Electrons at fillings 1/4, 2/5 and 4/5 of the lowest Landau level, with Rytova–Keldysh screening

Spin-polarized electrons on the infinite plane are confined to the lowest Landau level, with ν particles per flux quantum. Lengths are in magnetic lengths ℓ, and energies in e²/ℓ. The sheet is polarizable, with screening length 1.5. The pair potential is v(r) = ∫₀^∞ exp(−z) dz/√(r² + 2.25z²), with transform v̂(k) = 2π/(k(1 + 1.5k)). We bound ε, the least interaction energy per particle less the uniform mean field, in this projected model.

Bounds are rounded outwards: lower ones and their terms down, and upper ones (the trial states' energies) up. Gaps and percentages come from the printed numbers.

The guiding centres Rⱼ have a structure factor s = ⟨|Σⱼ exp(ik·Rⱼ)|²⟩/N ≥ 0, averaged over angles and without the mean density's peak. Write x = k² and [f] = ∫s f exp(−x/2) dx. A particle has on average aₘ = 2ν − 2(−1)ᵐ + [Lₘ] ≥ 0 partners of relative angular momentum m, with Laguerre's Lₘ(x). The statistics make aₘ = 0 for even m. Pairs of holes can't be negative in number either, so aₘ ≥ 8 − 4/ν for odd m. With U = v̂/(4π), ε = ε₀ + [U]/2, where ε₀ = −½∫U exp(−x/2) dx = −0.333005, rounded down. Since s ≥ 0, any W ≤ U has [W] ≤ [U]. A certificate is a W whose moment the constraints bound from below. Interval arithmetic proves each inequality for all x > 0.

Those are the pair constraints. For three-fermion operators O, ⟨O†O + OO†⟩ ≥ 0 gives matrix conditions on the same unknowns. T2 is for a pair with odd m and a hole with angular momentum j about it, up to some m + j. Its diagonal is aₘ/4 + [ψ] ≥ 1, where ψ = 2(i!/(i + l)!) xˡ Lᵢ⁽ˡ⁾(x)² exp(−x/2), i = min(m, j) and l = |m − j|. T1 is for three particles, up to some total angular momentum, and starts with 3a₁ + a₃ ≥ 16 − 16/(3ν).

ν = 1/4. Use T2 for m = 1 and j = 2, with ψ = x(2 − x)² exp(−x/2).
W = 0.1733L₀ + 0.04955L₁ + 0.0101L₂ + 0.0012L₃ + 0.0094ψ = 0.23415 − 0.07335x + 0.0137x²/2 − 0.0012x³/6 + 0.0094ψ ≤ U

x | 0.5 | 1 | 2 | 4 | 7.3 | 12.3
U | 0.3431 | 0.2000 | 0.1133 | 0.0625 | 0.0366 | 0.0228
W | 0.2074 | 0.1732 | 0.1133 | 0.0579 | 0.0360 | 0.0223

So [W] = 0.2747 − 0.4683ν + 0.0472a₁ + 0.0012a₃ + 0.0094(a₁/4 + [ψ] − 1), and ε ≥ −0.33301 + 0.07881 = −0.25420.

ν = 2/5.
W = 0.1601L₀ + 0.0388L₁ + 0.0105L₂ + 0.0028L₃ = 0.2122 − 0.0682x + 0.0189x²/2 − 0.0028x³/6 ≤ U

x | 0.5 | 1 | 2 | 2.8 | 4 | 7.2 | 10 | 15
U | 0.3431 | 0.2000 | 0.1133 | 0.0851 | 0.0625 | 0.0371 | 0.0275 | 0.0190
W | 0.1804 | 0.1530 | 0.1099 | 0.0851 | 0.0607 | 0.0369 | 0.0085 | −0.2596

So [W] ≥ 0.09570 + 0.0304a₁ + 0.0028(3a₁ + a₃ − 8/3), and ε ≥ −0.33301 + 0.04785 = −0.28516.

ν = 4/5.
W = 0.1926L₀ + 0.0591L₁ + 0.0191L₂ + 0.0058L₃ = 0.2766 − 0.1147x + 0.0365x²/2 − 0.0058x³/6 ≤ U

x | 0.5 | 1 | 1.8 | 4 | 7.6 | 10 | 15
U | 0.3431 | 0.2000 | 0.1237 | 0.0625 | 0.0353 | 0.0275 | 0.0190
W | 0.2237 | 0.1792 | 0.1236 | 0.0479 | 0.0347 | −0.0121 | −0.6002

So [W] = 0.04574 + 0.0591(a₁ − 3) + 0.0058(a₃ − 3), and ε ≥ −0.333005 + 0.022870 = −0.310135.

Upper bounds come from Hartree–Fock states. Uniform occupation gives νε₀, and each density wave adds its direct energy less its exchange.

State | ν = 1/4 | ν = 2/5 | ν = 4/5
uniform occupation | −0.0832 | −0.1332 | −0.26640
stripes | −0.2120 (period 4.9) | −0.2444 (period 4.3) | −0.29903 (period 5.3)
triangular Wigner crystal | −0.2368 | −0.2583 | −0.30588 (of holes)
triangular crystal of 2-particle bubbles | −0.2013 | −0.2470 | −0.29395 (of holes)

Optimized lower bounds follow, first from the pair constraints up to a given m, and last with one group of them left out.

Constraints | ν = 1/4 | ν = 2/5 | ν = 4/5 | Time
s ≥ 0 alone | −0.3331 | −0.3331 | −0.33301 | –
m ≤ 1 | −0.2665 | −0.2891 | −0.31425 | 0.07 s
m ≤ 3 | −0.2547 | −0.2871 | −0.31011 | 0.07 s
m ≤ 5 | −0.2529 | −0.2861 | −0.30901 | 0.08 s
m ≤ 7 | −0.2529 | −0.2861 | −0.30882 | 0.1 s
m ≤ 11 | −0.2528 | −0.2857 | −0.30881 | 0.1 s
m ≤ 15 | −0.2526 | −0.2857 | −0.30878 | 0.2 s
m ≤ 19 | −0.2525 | −0.2856 | −0.30876 | 0.2 s
pairs and T1 to 15 | −0.2525 | −0.2844 | −0.30876 | 0.3 s
pairs and T2 to 4 | −0.2525 | −0.2856 | −0.30876 | 0.2 s
pairs and T2 to 10 | −0.2517 | −0.2805 | −0.30869 | 0.5 s
pairs and T1 to 15 and T2 to 16 | −0.2497 | −0.2796 | −0.30850 | 1.6 s
m ≤ 19 without the statistics' zeros | −0.2527 | −0.2870 | −0.30878 | –
m ≤ 19 without aₘ ≥ 0 | −0.2833 | −0.2932 | −0.30876 | –
m ≤ 19 without hole pairs | – | – | −0.31974 | –

With gaps relative to the best trial state's gain over uniform occupation:
At ν = 1/4, −0.2497 ≤ ε ≤ −0.2368 (8.4%); T1 and T2 close 18% of the gap that pairs leave.
At ν = 2/5, −0.2796 ≤ ε ≤ −0.2583 (17%); T1 and T2 close 22% of the gap that pairs leave.
At ν = 4/5, −0.30850 ≤ ε ≤ −0.30588 (6.6%); T1 and T2 close 9.0% of the gap that pairs leave.

The first amplitudes at the relaxations' optima are uncertified, and 0 means under 0.0005.

m | 1 | 3 | 5 | 7
pseudopotential Vₘ | 0.357 | 0.248 | 0.202 | 0.175
ν = 1/4: aₘ with pair constraints | 0 | 0 | 0.60 | 5.27
with T1 and T2 | 0 | 0 | 2.36 | 0.88
in the best trial state | 0.06 | 0.54 | 1.42 | 1.78
ν = 2/5: aₘ with pair constraints | 0 | 2.04 | 4.31 | 0.17
with T1 and T2 | 0.07 | 2.93 | 1.84 | 0.81
in the best trial state | 0.58 | 2.01 | 2.12 | 1.28
ν = 4/5: aₘ with pair constraints | 3.00 | 3.00 | 3.00 | 3.21
with T1 and T2 | 3.00 | 3.00 | 3.09 | 3.27
in the best trial state | 3.00 | 3.04 | 3.18 | 3.35